The vertical doublet–quartet gap of BeAs, by partitioning

BeAs has a bond of 2.18 Å, with z pointing from Be to As. Ĥ is the Coulomb Hamiltonian of 7 electrons (30 more are frozen) in 8 orbitals: 8σ² 9σ² 4π² 10σ¹ of Hartree–Fock (ROHF) in cc-pVTZ, and the 3 virtual combinations closest to the ANO-RCC-MB space. Its rounded integrals define a finite-basis problem, not the continuum one. Energies are in mEh, with totals counted from E(ROHF) = −2248.836 Eh. The spin-averaged Fock levels are 8σ −716 (81% on As), 9σ −376 (78% on As), 4π −160 (92% on As), 10σ −115 (96% on Be), 5π 129 (92% on Be) and 11σ 322 (62% on Be). Percentages are uncertified weights of orbitals on atoms and, below, of vectors in excitations i → a of the ROHF determinant (only the largest are listed). The active orbitals are then relaxed to minimize the mean energy of the two states below (CASSCF), and keep their names.

Bound G = E(quartet) − E(doublet) between the lowest states of each spin in these orbitals (labels in C₂v), from growing sets of perturbatively selected configurations. Bounds are rounded outwards. Widths are taken from the printed bounds; other table entries, intermediate steps and diagnostics use unrounded values.

As an exception, the bounds on G come from the printed bounds on the two energies. The Ritz bound U is rounded up.

Each set starts from the heaviest configuration in its spin's lowest state, as found by an untimed diagonalization. The kept configurations give a Ritz bound U, with residual r. Replacing Ĥ's block among the others by anything smaller gives a lower bound, as a small Schur complement. Two choices are a flat floor q, and a scaled diagonal U + κ(D − U), with D each configuration's mean energy. The best q and κ are found from that whole block, and proved by Cholesky factorizations. For small r, the scaled bound is usually about U − e₂/κ, where e₂ = Σr²/(D − U) is the second-order correction.

The doublet (560 ²A₂ states) starts from ROHF's occupations. Its largest second-order terms are 12.5 (9σ 4π → 5π 11σ), 10.1 (8σ 9σ → 4π 5π) and 7.03 (9σ² → 5π²). 
kept | ms | U | ‖r‖ | q | flat bound | e₂ | κ | scaled bound | state that limits κ
2 | 45 | 8.9 | 216 | 228 | −123.8 | 49.7 | 0.56 | −68.3 | 51% 9σ → 10σ
9 | 41 | −3.0 | 179 | 229 | −100.8 | 34.0 | 0.57 | −57.3 | 49% 9σ → 10σ
19 | 41 | −12.2 | 153 | 229 | −87.2 | 23.6 | 0.58 | −50.5 | 48% 9σ → 10σ
48 | 43 | −30.5 | 74.4 | 334 | −46.2 | 4.16 | 0.66 | −37.0 | 70% 4π → 5π
117 | 51 | −34.16 | 30.6 | 535 | −35.91 | 0.559 | 0.75 | −34.94 | 30% 8σ 4π → 10σ 5π
254 | 88 | −34.652 | 11.3 | 910 | −34.794 | 0.0688 | 0.81 | −34.741 | 29% 8σ 9σ → 5π²
With 117 kept, the scaled bound is 0.22 under the uncertified −34.720, and the flat one 1.2.

The quartet (352 ⁴A₂ states) starts from ROHF's occupations. Its largest second-order terms are 13.4 (9σ 4π → 5π 11σ), 11.1 (8σ 9σ → 4π 5π) and 7.16 (9σ² → 5π²). With a residual norm of 215.34 and q = 161, the flat bound is 80.84 − √(80.16² + 215.34²) ≈ −149.0.
kept | ms | U | ‖r‖ | q | flat bound | e₂ | κ | scaled bound | state that limits κ
1 | 14 | 0.7 | 215 | 161 | −149.0 | 51.9 | 0.49 | −87.2 | 56% 9σ → 10σ
5 | 14 | −5.1 | 196 | 161 | −136.5 | 42.2 | 0.50 | −78.5 | 55% 9σ → 10σ
13 | 13 | −15.1 | 166 | 161 | −117.1 | 28.7 | 0.51 | −66.8 | 54% 9σ → 10σ
35 | 15 | −39.5 | 57.5 | 183 | −55.5 | 2.75 | 0.64 | −44.0 | 74% 9σ → 10σ
78 | 17 | −41.68 | 28.8 | 201 | −46.08 | 0.515 | 0.70 | −42.48 | 68% 4π → 5π
159 | 30 | −42.118 | 11.2 | 825 | −42.269 | 0.0695 | 0.81 | −42.208 | 74% 8σ 9σ → 5π²
With 78 kept, the scaled bound is 0.29 under the uncertified −42.189, and the flat one 3.9. Ignoring the signs outside the kept 78, as Gershgorin's discs do, would cut κ from 0.70 to 0.37.

Factorizations show that no other symmetry of either spin in this space falls below its bound. Row by row, with the better lower bound, G lies in [−96.1, 69.0], [−75.5, 52.2], [−54.6, 35.4], [−13.5, −2.5], [−8.32, −6.74] and [−7.556, −7.377]. The last is [−0.2057, −0.2007] eV, with a width of 2.4% of the uncertified |G| = 7.469 mEh. In this space the quartet is lower, as row 4 is the first to show.